The Jordan–Wigner solution of an XY model with three-spin terms on a pentagon

Each site has a spin ½ with Pauli matrices X, Y, Z, and a string is a product of these. Enclose the lowest eigenvalue E₀ of
  (a) H = X₁X₂ + X₂X₃ + X₃X₄ + X₄X₅ + X₁X₅ + 2Y₁Y₂ + 2Y₂Y₃ + 2Y₃Y₄ + 2Y₄Y₅ + 2Y₁Y₅ − 2X₁Z₂X₃ − 2X₂Z₃X₄ − 2X₃Z₄X₅ − 2X₁X₄Z₅ − 2Z₁X₂X₅
  (b) H = 2X₁X₂ + 2X₂X₃ + 2X₃X₄ + 2X₄X₅ + 2X₁X₅ + Y₁Y₂ + Y₂Y₃ + Y₃Y₄ + Y₄Y₅ + Y₁Y₅ − 2X₁Z₂X₃ − 2X₂Z₃X₄ − 2X₃Z₄X₅ − 2X₁X₄Z₅ − 2Z₁X₂X₅
  (c) H = −X₁X₂ − X₂X₃ − X₃X₄ − X₄X₅ − X₁X₅ − Y₁Y₂ − Y₂Y₃ − Y₃Y₄ − Y₄Y₅ − Y₁Y₅ − 3X₁Z₂X₃ − 3X₂Z₃X₄ − 3X₃Z₄X₅ − 3X₁X₄Z₅ − 3Z₁X₂X₅

Bounds, including intermediate ones, are rounded outwards (lower ones down, upper ones up). Percentages come from the rounded numbers as printed.

(a) Let aⱼ = Z₁⋯Zⱼ₋₁Xⱼ and bⱼ = Z₁⋯Zⱼ₋₁Yⱼ, which all anticommute and square to 1. The parity Π = Z₁Z₂Z₃Z₄Z₅ commutes with H. Then X₁X₂ = ia₂b₁, X₂X₃ = ia₃b₂, X₃X₄ = ia₄b₃, X₄X₅ = ia₅b₄, X₁X₅ = −ia₁b₅Π, Y₁Y₂ = ia₁b₂, Y₂Y₃ = ia₂b₃, Y₃Y₄ = ia₃b₄, Y₄Y₅ = ia₄b₅, Y₁Y₅ = −ia₅b₁Π, X₁Z₂X₃ = ia₃b₁, X₂Z₃X₄ = ia₄b₂, X₃Z₄X₅ = ia₅b₃, X₁X₄Z₅ = −ia₁b₄Π, Z₁X₂X₅ = −ia₂b₅Π. So H = Σ Mⱼₖ iaⱼbₖ in each sector. Rotating the a's and the b's separately makes M diagonal, so the levels are Σ ±ε over its singular values ε. The level −Σε has Π = sign det M, and each change of a sign flips Π.

For Π = 1, M = [[0, 2, 0, 2, −1], [1, 0, 2, 0, 2], [−2, 1, 0, 2, 0], [0, −2, 1, 0, 2], [−2, 0, −2, 1, 0]] and MMᵀ = [[9, −2, 6, −6, 2], [−2, 9, −2, 6, −6], [6, −2, 9, −2, 6], [−6, 6, −2, 9, −2], [2, −6, 6, −2, 9]], with characteristic polynomial x⁵ − 45x⁴ + 610x³ − 2850x² + 2525x − 625 = (x − 25)(x² − 10x + 5)². Its roots x = ε² give
  ε² = 25, so ε = 5
  ε² = 5 − 2√5, so 0.726 < ε < 0.727, twice
  ε² = 5 + 2√5, so 3.077 < ε < 3.078, twice
As det M = −25, the lowest mode must be excited. The lowest level is at least −0.727 − 3.078 − 3.078 − 5 + 0.726 = −11.157 and at most −11.153.

For Π = −1, M = [[0, 2, 0, −2, 1], [1, 0, 2, 0, −2], [−2, 1, 0, 2, 0], [0, −2, 1, 0, 2], [2, 0, −2, 1, 0]] and MMᵀ = [[9, −2, −2, −2, −2], [−2, 9, −2, −2, −2], [−2, −2, 9, −2, −2], [−2, −2, −2, 9, −2], [−2, −2, −2, −2, 9]], with characteristic polynomial x⁵ − 45x⁴ + 770x³ − 6050x² + 19965x − 14641 = (x − 11)⁴(x − 1). Its roots x = ε² give
  ε² = 11, so ε = √11, four times
  ε² = 1, so ε = 1
As det M = 121, the lowest mode must be excited. The lowest level is −√11 − √11 − √11 − √11 + 1 = 1 − 4√11 ≈ −12.2665.

So E₀ = 1 − 4√11 ≈ −12.2665, and the ground state has Π = −1. The term-by-term bound, −25, is 104% too low.

(b) For Π = 1, M = [[0, 1, 0, 2, −2], [2, 0, 1, 0, 2], [−2, 2, 0, 1, 0], [0, −2, 2, 0, 1], [−1, 0, −2, 2, 0]] and MMᵀ = [[9, −4, 4, −4, 4], [−4, 9, −4, 4, −4], [4, −4, 9, −4, 4], [−4, 4, −4, 9, −4], [4, −4, 4, −4, 9]], with characteristic polynomial x⁵ − 45x⁴ + 650x³ − 4250x² + 13125x − 15625 = (x − 25)(x − 5)⁴. Its roots x = ε² give
  ε² = 25, so ε = 5
  ε² = 5, so ε = √5, four times
As det M = −125, the lowest mode must be excited. The lowest level is −√5 − √5 − √5 − 5 + √5 = −5 − 2√5 ≈ −9.4721.

For Π = −1, M = [[0, 1, 0, −2, 2], [2, 0, 1, 0, −2], [−2, 2, 0, 1, 0], [0, −2, 2, 0, 1], [1, 0, −2, 2, 0]] and MMᵀ = [[9, −4, 0, 0, −4], [−4, 9, −4, 0, 0], [0, −4, 9, −4, 0], [0, 0, −4, 9, −4], [−4, 0, 0, −4, 9]], with characteristic polynomial x⁵ − 45x⁴ + 730x³ − 5130x² + 14645x − 10201 = (x − 1)(x² − 22x + 101)². Its roots x = ε² give
  ε² = 1, so ε = 1
  ε² = 11 − 2√5, so 2.554 < ε < 2.555, twice
  ε² = 11 + 2√5, so 3.933 < ε < 3.934, twice
As det M = 101, the lowest mode must be excited. The lowest level is at least −2.555 − 2.555 − 3.934 − 3.934 + 1 = −11.978 and at most −11.974.

So −11.978 ≤ E₀ ≤ −11.974, and the ground state has Π = −1. The term-by-term bound, −25, is 109% deeper than this lower bound.

(c) For Π = 1, M = [[0, −1, 0, 3, 1], [−1, 0, −1, 0, 3], [−3, −1, 0, −1, 0], [0, −3, −1, 0, −1], [1, 0, −3, −1, 0]] and MMᵀ = [[11, 3, −2, 2, −3], [3, 11, 3, −2, 2], [−2, 3, 11, 3, −2], [2, −2, 3, 11, 3], [−3, 2, −2, 3, 11]], with characteristic polynomial x⁵ − 55x⁴ + 1145x³ − 10865x² + 42535x − 32761 = (x − 1)(x² − 27x + 181)². Its roots x = ε² give
  ε² = 1, so ε = 1
  ε² = 27/2 − √5/2, so 3.518 < ε < 3.519, twice
  ε² = 27/2 + √5/2, so 3.823 < ε < 3.824, twice
As det M = −181, the lowest mode must be excited. The lowest level is at least −3.519 − 3.519 − 3.824 − 3.824 + 1 = −13.686 and at most −13.682.

For Π = −1, M = [[0, −1, 0, −3, −1], [−1, 0, −1, 0, −3], [−3, −1, 0, −1, 0], [0, −3, −1, 0, −1], [−1, 0, −3, −1, 0]] and MMᵀ = [[11, 3, 4, 4, 3], [3, 11, 3, 4, 4], [4, 3, 11, 3, 4], [4, 4, 3, 11, 3], [3, 4, 4, 3, 11]], with characteristic polynomial x⁵ − 55x⁴ + 1085x³ − 10025x² + 44275x − 75625 = (x − 25)(x² − 15x + 55)². Its roots x = ε² give
  ε² = 25, so ε = 5
  ε² = 15/2 − √5/2, so 2.526 < ε < 2.527, twice
  ε² = 15/2 + √5/2, so 2.935 < ε < 2.936, twice
As det M = −275, no mode need be excited. The lowest level is at least −2.527 − 2.527 − 2.936 − 2.936 − 5 = −15.926 and at most −15.922.

So −15.926 ≤ E₀ ≤ −15.922, and the ground state has Π = −1. The term-by-term bound, −25, is 57% deeper than this lower bound.